A sum of squares for a multi-spin Ising model in a transverse field on a graph of six sites and seven bonds

Each site has a spin ½ with Pauli matrices X, Y, Z, and a string is a product of these. Enclose the lowest eigenvalue E₀ of
  (a) H = 2Z₂Z₃Z₄ + 2Z₃Z₄Z₅ − X₁ − X₂ − X₃ − X₄ − X₅ − X₆
  (b) H = 2Z₂Z₃Z₄ + 2Z₃Z₄Z₅ − 3X₁ − X₂ − X₃ − 5X₄ − 3X₅ − 5X₆
  (c) H = 2Z₂Z₃Z₄ + 3Z₃Z₄Z₅ − 2X₁ − X₂ − 4X₃ − 4X₄ − 2X₅ − X₆

Bounds are rounded outwards (lower ones down, upper ones up). Unless stated otherwise, percentages come from the rounded numbers as printed.

(a) Giving each term its own lowest eigenvalue, E₀ ≥ −10. The aim is to write the energy as a constant plus squares A†A, whose means cannot be negative. In A†A, two strings with real coefficients leave a cross term only if they commute, and a relative factor i reverses that. Take
  A₁ = 2 − Z₂Z₃Z₄ + 4Z₃Z₄Z₅ − X₂ + 2iY₂Z₃Z₄ − iY₃Z₄Z₅ − iZ₃Y₄Z₅ + 2Z₂Z₅
    A₁†A₁ = 32 + 16Z₂Z₃Z₄ + 12Z₃Z₄Z₅ − 8X₂ + 2Z₂X₃Z₅ + 2Z₂X₄Z₅ − 8X₃ − 8X₄ + 2X₃X₄
  A₂ = 2 + 5Z₃Z₄Z₅ − iZ₂Y₃Z₄ − iZ₂Z₃Y₄ − 4iZ₃Z₄Y₅
    A₂†A₂ = 47 + 20Z₃Z₄Z₅ − 10Z₂X₃Z₅ − 10Z₂X₄Z₅ − 40X₅ + 2X₃X₄
Let W = 5A₁†A₁ + A₂†A₂, and compare it with the energy term by term:
operator | coefficient in W | in 40H
Z₂Z₃Z₄ | 5·16 = 80 | 80
Z₃Z₄Z₅ | 5·12 + 20 = 80 | 80
X₁ | 0 | −40
X₂ | 5·(−8) = −40 | −40
X₃ | 5·(−8) = −40 | −40
X₄ | 5·(−8) = −40 | −40
X₅ | −40 | −40
X₆ | 0 | −40
Z₂X₃Z₅ | 5·2 − 10 = 0 | 0
Z₂X₄Z₅ | 5·2 − 10 = 0 | 0
X₃X₄ | 5·2 + 2 = 12 | 0
1 | 5·32 + 47 = 207 | 0
So 40H = W − 207 − 40X₁ − 40X₆ − 12X₃X₄. As ⟨W⟩ ≥ 0 and no string's mean exceeds 1 in size, E₀ ≥ (−207 − 40 − 40 − 12)/40 = −7.475.

For an upper bound, start from the state with X₁ = X₂ = X₃ = X₄ = X₅ = X₆ = 1. With c = cos θ and s = sin θ, U = exp(iθG/2) has U†PU = cP + i·sPG if P anticommutes with G. Apply U in turn for
  G = Y₃Z₄Z₅, c₁ = 4/5, s₁ = −3/5
  G = Y₂Z₃Z₄, c₂ = 4/5, s₂ = −3/5
Only products of the fixed strings have nonzero means in the starting state, so ⟨Z₂Z₃Z₄⟩ = s₂ = −3/5, ⟨Z₃Z₄Z₅⟩ = s₁ = −3/5, ⟨X₁⟩ = ⟨X₆⟩ = 1, ⟨X₂⟩ = c₂ = 4/5, ⟨X₃⟩ = ⟨X₄⟩ = c₁c₂ = 16/25, ⟨X₅⟩ = c₁ = 4/5. This gives ⟨H⟩ = 2·(−3/5) + 2·(−3/5) − 1 − 4/5 − 16/25 − 16/25 − 4/5 − 1 = −7.28.

Hence −7.475 ≤ E₀ ≤ −7.28, a gap of 2.7% of the trial energy's depth below the spectrum's mean (at 0). Numerically (uncertified) E₀ ≈ −7.3627, so the lower bound has 58% of the slack. Of the unrounded lower bound's slack in the ground state, in shares rounded to add up, the squares in turn hold 40%, 60%, and the leftover terms 0%.

(b) Term by term, E₀ ≥ −22. Take
  A₁ = 10 + 3Z₃Z₄Z₅ − 9X₅ − Z₂Z₅
    A₁² = 191 + 60Z₃Z₄Z₅ − 180X₅ − 20Z₂Z₅ − 6Z₂Z₃Z₄
  A₂ = 6 + 2Z₂Z₃Z₄ + Z₃Z₄Z₅ − X₃ − 5X₄
    A₂² = 67 + 24Z₂Z₃Z₄ + 12Z₃Z₄Z₅ − 12X₃ − 60X₄ + 4Z₂Z₅ + 10X₃X₄
Let W = A₁² + 5A₂²:
operator | in W | in 60H
Z₂Z₃Z₄ | −6 + 5·24 = 114 | 120
Z₃Z₄Z₅ | 60 + 5·12 = 120 | 120
X₁ | 0 | −180
X₂ | 0 | −60
X₃ | 5·(−12) = −60 | −60
X₄ | 5·(−60) = −300 | −300
X₅ | −180 | −180
X₆ | 0 | −300
Z₂Z₅ | −20 + 5·4 = 0 | 0
X₃X₄ | 5·10 = 50 | 0
1 | 191 + 5·67 = 526 | 0
So 60H = W − 526 + 6Z₂Z₃Z₄ − 180X₁ − 60X₂ − 300X₆ − 50X₃X₄. Thus E₀ ≥ (−526 − 6 − 180 − 60 − 300 − 50)/60 = −187/10 = −18.7.

For an upper bound, start from the state with X₁ = X₂ = X₃ = X₄ = X₅ = X₆ = 1. Apply U in turn for
  G = Z₂Y₃Z₄, c₁ = 24/25, s₁ = −7/25
  G = Z₃Z₄Y₅, c₂ = 40/41, s₂ = −9/41
Then ⟨Z₂Z₃Z₄⟩ = s₁ = −7/25, ⟨Z₃Z₄Z₅⟩ = s₂ = −9/41, ⟨X₁⟩ = ⟨X₆⟩ = 1, ⟨X₂⟩ = c₁ = 24/25, ⟨X₃⟩ = ⟨X₄⟩ = c₁c₂ = 192/205, ⟨X₅⟩ = c₂ = 40/41. This gives ⟨H⟩ = 2·(−7/25) + 2·(−9/41) − 3 − 24/25 − 192/205 − 5·(192/205) − 3·(40/41) − 5 ≤ −18.5053.

Hence −18.7 ≤ E₀ ≤ −18.5053, a gap of 1.1% of the trial energy's depth below the spectrum's mean (at 0). Numerically E₀ ≈ −18.5215, so the lower bound has 92% of the slack. The squares hold 12%, 21%, and the leftover terms 67%.

(c) Term by term, E₀ ≥ −19. Take
  A₁ = 3 − 3X₅ − Z₂Z₅
    A₁² = 19 − 18X₅ − 6Z₂Z₅
  A₂ = 1 − X₂
    A₂² = 2 − 2X₂
  A₃ = 9 + 2Z₂Z₃Z₄ + 3Z₃Z₄Z₅ − 4X₃ − 4X₄
    A₃² = 126 + 36Z₂Z₃Z₄ + 54Z₃Z₄Z₅ − 72X₃ − 72X₄ + 12Z₂Z₅ + 32X₃X₄
Let W = 2A₁² + 9A₂² + A₃²:
operator | in W | in 18H
Z₂Z₃Z₄ | 36 | 36
Z₃Z₄Z₅ | 54 | 54
X₁ | 0 | −36
X₂ | 9·(−2) = −18 | −18
X₃ | −72 | −72
X₄ | −72 | −72
X₅ | 2·(−18) = −36 | −36
X₆ | 0 | −18
Z₂Z₅ | 2·(−6) + 12 = 0 | 0
X₃X₄ | 32 | 0
1 | 2·19 + 9·2 + 126 = 182 | 0
So 18H = W − 182 − 36X₁ − 18X₆ − 32X₃X₄. Thus E₀ ≥ (−182 − 36 − 18 − 32)/18 = −134/9 ≥ −14.8889.

For an upper bound, start from the state with X₁ = X₂ = X₃ = X₄ = X₅ = X₆ = 1. Apply U in turn for
  G = Z₃Y₄Z₅, c₁ = 24/25, s₁ = −7/25
  G = Y₂Z₃Z₄, c₂ = 40/41, s₂ = −9/41
Then ⟨Z₂Z₃Z₄⟩ = s₂ = −9/41, ⟨Z₃Z₄Z₅⟩ = s₁ = −7/25, ⟨X₁⟩ = ⟨X₆⟩ = 1, ⟨X₂⟩ = c₂ = 40/41, ⟨X₃⟩ = ⟨X₄⟩ = c₁c₂ = 192/205, ⟨X₅⟩ = c₁ = 24/25. This gives ⟨H⟩ = 2·(−9/41) + 3·(−7/25) − 2 − 40/41 − 4·(192/205) − 4·(192/205) − 2·(24/25) − 1 ≤ −14.6673.

Hence −14.8889 ≤ E₀ ≤ −14.6673, a gap of 1.5% of the trial energy's depth below the spectrum's mean (at 0). Numerically E₀ ≈ −14.7101, so the lower bound has 81% of the slack. The squares hold 50%, 27%, 23%, and the leftover terms 0%.